Cutting a C₂₂H₁₂ dication with two pentagons and four hexagons into fragments: lower bounds in the Hubbard model

The neutral parent is C₂₂H₁₂, with the SMILES C1=CC2=CC=C3C4=CC=C5C=CC6=CC=CC(=C3C2=C1)C6=C54. Its 22 carbons, numbered in that order, have one π orbital each, and the 27 bonds are 1–2–…–20, 21–22, 1–20, 3–19, 6–18, 7–22, 10–22, 13–21 and 17–21. The Hamiltonian is H = −t Σ hᵢⱼ + U Σ nᵢ↑nᵢ↓, where hᵢⱼ = Σσ (c†ᵢσ cⱼσ + h.c.) hops along a bond. Here t = 1 and U = 6, so energies are in units of t.

We bound E₀, the lowest energy of this finite lattice model with 20 π electrons, using interacting pieces of at most six atoms.

Bounds are rounded outwards (lower ones down, upper ones up, after a tiny safety margin that can shift even round values), unless marked “about”. Gaps and percentages come from the printed numbers.

From above, the best determinant found, which breaks spin symmetry with |n↑ − n↓| up to 0.89, gives −10.514 and a matrix-product state of bond dimension 300 gives E₀ ≤ −13.703, with a hopping energy of −21.0. For a lower bound, put xᵢ = nᵢ − 1 and qᵢ = xᵢ²/2. Since Σxᵢ = −2, the on-site terms equal 6Σqᵢ − 6, and any multiple μ(Σxᵢ + 2) can be subtracted. If H is cut into pieces, E₀ is at least the sum of their lowest eigenvalues, each taken over all electron numbers N and spins S (Anderson's bound).

Start with the bonds. Each term is shared equally among those of the 27 pieces that contain it. Here μ = −3. Like pieces share a row.

piece | how many | N, S | energy ≥
−h₁₂ + 3(q₁ + q₂) + (3/2)(x₁ + x₂) | 7 | 1, 1/2 or 2, 0 | −1.00001
−h₂₃ + 3q₂ + 2q₃ + (3/2)x₂ + x₃ | 10 | 2, 0 | −1.12489
−h₃,₁₉ + 2(q₃ + q₁₉) + x₃ + x₁₉ | 10 | 2, 0 | −1.23607

So E₀ ≥ −7×1.00001 − 10×1.12489 − 10×1.23607 = −30.60967. The pieces' ground states disagree: ⟨q₃⟩ is 0.122 in {2, 3} but 0.138 in {3, 19} (the trial state has 0.118). Moving a little of a term to the piece where it contributes the higher energy raises the sum.

The next table tunes the shares, then adds a free-electron piece that spans the whole graph (its minimum is −Σ|one-electron levels|), and then lets overlapping pieces trade terms Sᵢ·Sⱼ, xᵢxⱼ and longer hops that cancel in the sum. Each entry has its own tuned μ.

pieces | how many | atoms in each | equal | tuned | free piece | trades | gap/hopping energy | seconds
bonds | 27 | 2 | −30.61 | −30.39 | −24.72 | −24.72 | 52% | 6.6
stars (an atom and its neighbours) | 22 | 3–4 | −19.55 | −18.06 | −18.06 | −17.94 | 20% | 13
connected triples | 42 | 3 | −22.09 | −21.01 | −20.68 | −19.83 | 29% | 25
pentagons and hexagons | 6 | 5–6 | −17.30 | −17.14 | −17.10 | −17.06 | 16% | 15
bonds with all their neighbours | 27 | 4–6 | −19.14 | −16.89 | −16.89 | −16.25 | 12% | 160

For the bonds with all their neighbours, the three steps remove 41%, 0% and 12% of the equal shares' gap. Without the free piece, the tuned bonds do worse than simply dropping U, which gives about −29.91.

Here is a whole certificate on the pentagons and hexagons, with the shares from the column “tuned” rounded. Here μ = −1.9, which leaves a constant of −2.2. A piece's slack is its mean in the trial state less its bound.

piece | copies | N, S | energy ≥ | slack
−(h₁₂ + h₁,₂₀ + h₂₃ + h₁₉,₂₀) − 0.5h₃,₁₉ + 6(q₁ + q₂ + q₂₀) + 2.9q₃ + 2.4q₁₉ + 1.9(x₁ + x₂ + x₂₀) + 0.9x₃ + 0.8x₁₉ | 1 | 5, 1/2 | −2.212 | 0.403
−(h₃₄ + h₄₅ + h₅₆ + h₁₈,₁₉) − 0.5(h₃,₁₉ + h₆,₁₈) + 3.1q₃ + 6(q₄ + q₅) + 2.6q₆ + 2.7q₁₈ + 3.6q₁₉ + x₃ + x₆ + 1.9(x₄ + x₅) + 1.1(x₁₈ + x₁₉) | 1 | 5, 1/2 | −2.990 | 0.669
−(h₆₇ + h₁₇,₁₈) − 0.5(h₆,₁₈ + h₇,₂₂ + h₁₇,₂₁) − 0.4h₂₁,₂₂ + 3.4q₆ + 3.2q₇ + 3.1q₁₇ + 3.3q₁₈ + 2q₂₁ + 2.3q₂₂ + 0.9x₆ + 1.1(x₇ + x₁₇) + 0.8x₁₈ + 0.7(x₂₁ + x₂₂) | 1 | 5, 1/2 | −2.497 | 0.986
−(h₇₈ + h₈₉ + h₉,₁₀) − 0.5(h₇,₂₂ + h₁₀,₂₂) + 2.8q₇ + 6(q₈ + q₉) + 3q₁₀ + 1.2q₂₂ + 0.8x₇ + 1.9(x₈ + x₉) + 0.9x₁₀ + 0.4x₂₂ | 1 | 5, 1/2 | −2.073 | 0.524
−(h₁₀,₁₁ + h₁₁,₁₂ + h₁₂,₁₃) − 0.5(h₁₀,₂₂ + h₁₃,₂₁) − 0.6h₂₁,₂₂ + 3q₁₀ + 6(q₁₁ + q₁₂) + 2.9q₁₃ + 2.4q₂₁ + 2.5q₂₂ + x₁₀ + x₁₃ + 1.9(x₁₁ + x₁₂) + 0.8(x₂₁ + x₂₂) | 1 | 6, 0 | −2.545 | 0.473
−(h₁₃,₁₄ + h₁₄,₁₅ + h₁₅,₁₆ + h₁₆,₁₇) − 0.5(h₁₃,₂₁ + h₁₇,₂₁) + 3.1q₁₃ + 6(q₁₄ + q₁₅ + q₁₆) + 2.9q₁₇ + 1.6q₂₁ + 0.9x₁₃ + 1.9(x₁₄ + x₁₅ + x₁₆) + 0.8x₁₇ + 0.4x₂₁ | 1 | 6, 0 | −2.665 | 0.423

So E₀ ≥ −2.2 − 2.212 − 2.990 − 2.497 − 2.073 − 2.545 − 2.665 = −17.182. The slacks add up to 3.478, which is this certificate's gap up to rounding, and 28% of that lies in the piece on {6, 7, 17, 18, 21, 22}. The best entry in the table of all the cuts gives −16.25 ≤ E₀ ≤ −13.703.